Free energy of the three-state Potts ferromagnet on a two-dimensional net with coordination 3 and 4

The infinite net has sites A, B, C and D in each cell (x,y). The bonds are A–B, A–D, A–D(1,0), A–D(0,−1), B–C, B–C(1,0), C–D and their translates, where a bare letter means cell 0. Each site has one of the colours a, b, c, and δᵢⱼ is 1 for equal colours and 0 otherwise. The Boltzmann weight has a factor 3^δᵢⱼ for each bond. Z sums these weights on a box of N sites with free boundaries. Bound p = lim (ln Z)/N, which is −βf per site.

Bounds are rounded outwards (lower ones down, upper ones up). Gaps and percentages come from the printed numbers.

Give the states a, b, c independent probabilities (51/53, 1/53, 1/53) on A and D; (17/19, 1/19, 1/19) on B and C. By Gibbs–Bogoliubov, p is at least any state's entropy plus its mean log weight, here 0.298148 + 1.529525 ln 3, so p ≥ 1.9785.

Order the sites by y, then x, then letter, and write the weight as a product of one factor W per site, which depends on that site and on a few earlier ones, its shield. Summing over the last site turns its W into a number R(shield), and so on backwards, so each site multiplies Z by between min R and max R. Moving a positive factor from some sites in one W to their translates in another leaves p unchanged, and can make R more even. Each site is numbered 0, and its shield 1, 2, … is the first k of its list, but always includes those before the semicolon, with which it interacts.
A: D(0,−1); A(−1,0), B(−1,0), D(1,−1), D(2,−1), D(−1,0), D(3,−1)
B: A; B(−1,0), A(−1,0), D(1,−1), D(2,−1), D(−1,0), D(3,−1)
C: B, B(−1,0); A, A(−1,0), D(−1,0), D(−2,0), D(1,−1)
D: C, A, A(−1,0); D(−1,0), D(−2,0), D(1,−1), B
Shield states are listed up to permuting the colours.

With nothing moved, only the sites that interact with site 0 matter.
A: W = 3^δ₀₁, and R = 3 + 2 = 5 always.
B: W = 3^δ₀₁, and R = 3 + 2 = 5 always.
C: W = 3^(δ₀₁ + δ₀₂), so R(aa) = 9 + 2 = 11, R(ab) = 2×3 + 1 = 7.
D: W = 3^(δ₀₁ + δ₀₂ + δ₀₃), so R(aaa) = 27 + 2 = 29, R(aab) = R(aba) = R(abb) = 9 + 3 + 1 = 13, R(abc) = 3×3 = 9.
Hence 5 × 5 × 7 × 9 ≤ e^(4p) ≤ 5 × 5 × 11 × 29, and 1.840 ≤ p ≤ 2.247.

At k = 2, move factors from 1,2 of C to 0,2 of B and 2,3 of D to 0,2 of A.
A: W = 3^δ₀₁ · (3/2)^δ₀₂, so R(aa) = 9/2 + 2 = 13/2, R(ab) = 3 + 3/2 + 1 = 11/2.
B: W = 3^δ₀₁ · (3/2)^δ₀₂, so R(aa) = 9/2 + 2 = 13/2, R(ab) = 3 + 3/2 + 1 = 11/2.
C: W = 3^(δ₀₁ + δ₀₂) · (2/3)^δ₁₂, so R(aa) = 6 + 2×2/3 = 22/3, R(ab) = 2×3 + 1 = 7.
D: W = 3^(δ₀₁ + δ₀₂ + δ₀₃) · (2/3)^δ₂₃, so R(aaa) = 18 + 2×2/3 = 58/3, R(aab) = R(aba) = 9 + 3 + 1 = 13, R(abb) = 2 + 6 + 2/3 = 26/3, R(abc) = 3×3 = 9.
Hence 11/2 × 11/2 × 7 × 26/3 ≤ e^(4p) ≤ 13/2 × 13/2 × 22/3 × 58/3, and 1.878 ≤ p ≤ 2.175.

At k = 3, move factors from 1,2 of B to 0,3 of A; 2,3 of C to 3,0 of A; 1,2 of C to 0,2 of B; 1,3 of C to 0,1 of B; 2,3 of D to 0,2 of A and 1,2 of D to 0,3 of C.
A: W = 3^δ₀₁ · (11/9)^δ₀₃ · (8/7)^δ₀₃ · (3/2)^δ₀₂, so R(aaa) = 44/7 + 2 = 58/7, R(aab) = 9/2 + 88/63 + 1 = 869/126, R(aba) = 88/21 + 3/2 + 1 = 281/42, R(abb) = 3 + 44/21 + 1 = 128/21, R(abc) = 3 + 3/2 + 88/63 = 743/126.
B: W = 3^δ₀₁ · (9/11)^δ₁₂ · (11/7)^δ₀₂ · (8/7)^δ₀₁, so R(aaa) = R(aab) = 216/49 + 2×9/11 = 3258/539, R(aba) = R(abb) = R(abc) = 24/7 + 11/7 + 1 = 6.
C: W = 3^(δ₀₁ + δ₀₂) · (7/8)^(δ₁₃ + δ₂₃) · (7/11)^δ₁₂ · (3/2)^δ₀₃, so R(aaa) = 6.5774 + 2×0.4872 ≈ 7.552, R(aab) = 5.727 + 0.955 + 0.636 = 7.318, R(aba) = R(abb) = 3.938 + 2.625 + 0.875 = 7.438, R(abc) = 2×3.000 + 1.500 = 7.500.
D: W = 3^(δ₀₁ + δ₀₂ + δ₀₃) · (2/3)^(δ₁₂ + δ₂₃), so R(aaa) = 12 + 2×4/9 = 116/9, R(aab) = R(abb) = 6 + 2 + 2/3 = 26/3, R(aba) = 9 + 3 + 1 = 13, R(abc) = 3×3 = 9.
Hence, rounding outwards, 743/126 × 6 × 7.318 × 26/3 ≤ e^(4p) ≤ 58/7 × 3258/539 × 7.552 × 13, and 1.928 ≤ p ≤ 2.126.

At k = 4, move factors from 1,2 of A to 4,0 of A; 1,2 of B to 0,3 of A; 1,2 of C to 0,2 of B; 1,3 of C to 0,1 of B; 2,4 of C to 0,1 of B; 2,3 of D to 0,2 of A; 1,2 of D to 0,3 of C and 1,3 of D to 0,4 of C.
A: W = 3^δ₀₁ · (15/13)^(δ₀₄ − δ₁₂) · (9/7)^δ₀₃ · (22/15)^δ₀₂, so R(aaaa) = 5.65714 + 2×0.86667 ≈ 7.390, R(aaab) = 6.770, R(aaba) = 6.381, R(aabb) = 5.966, R(aabc) = 3.8133 + 1.1143 + 1 ≈ 5.928, R(abaa) = 6.917, R(abab) = 6.549, R(abac) = 6.478, R(abba) = 6.347, R(abbb) = 6.176, R(abbc) = 6.040, R(abca) = 6.214, R(abcb) = 5.978, R(abcc) = 5.950.
B: W = 3^δ₀₁ · (7/9)^δ₁₂ · (13/8)^δ₀₂ · (7/6)^(2δ₀₁), so R(aaaa) = R(aaab) = R(aaba) = R(aabb) = R(aabc) = 4459/864 + 2×7/9 = 5803/864, and otherwise R = 161/24.
C: W = 3^(δ₀₁ + δ₀₂) · (8/13)^δ₁₂ · (6/7)^(δ₁₃ + δ₂₄) · (22/15)^(δ₀₃ + δ₀₄), so R(aaaa) = 9.657, R(aaab) = R(aaba) = 8.264, R(aabb) = 7.478, R(aabc) = 7.344, R(abaa) = R(abbb) = 8.960, R(abab) = 2×3.2327 + 0.7347 ≈ 7.200, R(abac) = R(abcb) = 7.600, R(abba) = 2×4.400 + 1 = 9.800, R(abbc) = R(abca) = 8.867, R(abcc) = 8.151.
D: W = 3^(δ₀₁ + δ₀₂ + δ₀₃) · (15/22)^(δ₁₂ + δ₁₃ + δ₂₃), so R(aaaa) = R(aaab) = 8.558 + 2×0.317 = 9.192, R(abca) = R(abcb) = R(abcc) = 3×3.000 = 9.000, and otherwise R = 8.864.
Hence, rounding outwards, 5.927 × 161/24 × 7.200 × 8.863 ≤ e^(4p) ≤ 7.391 × 5803/864 × 9.800 × 9.192, and 1.959 ≤ p ≤ 2.102.

Next, arbitrary moved factors are optimized for each side separately, the lower one by a local search. The upper bound is then the Markov entropy decomposition, which replaces the entropy per site by that of a site given its shield. Gaps are relative to Δ = p − 1.7395, the gain over uniformly random states, which is 0.291 at the midpoint of the best bounds.
k | shield states | p ≥ | p ≤ | gap/Δ | time
1 | 9 | 1.997 | 2.247 | 86% | 0.2 s
2 | 11 | 2.002 | 2.145 | 49% | 0.2 s
3 | 20 | 2.006 | 2.106 | 34% | 0.3 s
4 | 56 | 2.017 | 2.051 | 12% | 0.4 s
5 | 164 | 2.019 | 2.044 | 8.6% | 0.7 s
6 | 488 | 2.021 | 2.040 | 6.5% | 3 s
7 | 1,460 | 2.024 | 2.036 | 4.1% | 37 s

The Bethe approximation, 2.0094, lies 5.0% of Δ below the best lower bound. At k = 6, the upper bound is 2.247 with nothing moved, no better with one-site factors, 2.046 with pairs, 2.041 with triples and 2.040 with four-site factors, as with all factors.

The local distribution that attains the k = 7 upper bound has, uncertified, ⟨δᵢⱼ⟩ = 0.726, against 0.874 in the product state. With the weight 3^(δᵢⱼ) changed to w^(δᵢⱼ), the bounds on p are these.
w | product state ≥ | k = 6 ≥ | k = 6 ≤
3/2 | 1.335 | 1.368802 | 1.368813
2 | 1.502 | 1.60622 | 1.60670
5/2 | 1.713 | 1.8217 | 1.8261
3 | 1.978 | 2.021 | 2.040
4 | 2.446 | 2.4539 | 2.4603
5 | 2.826 | 2.8286 | 2.8306
8 | 3.641 | 3.64139 | 3.64167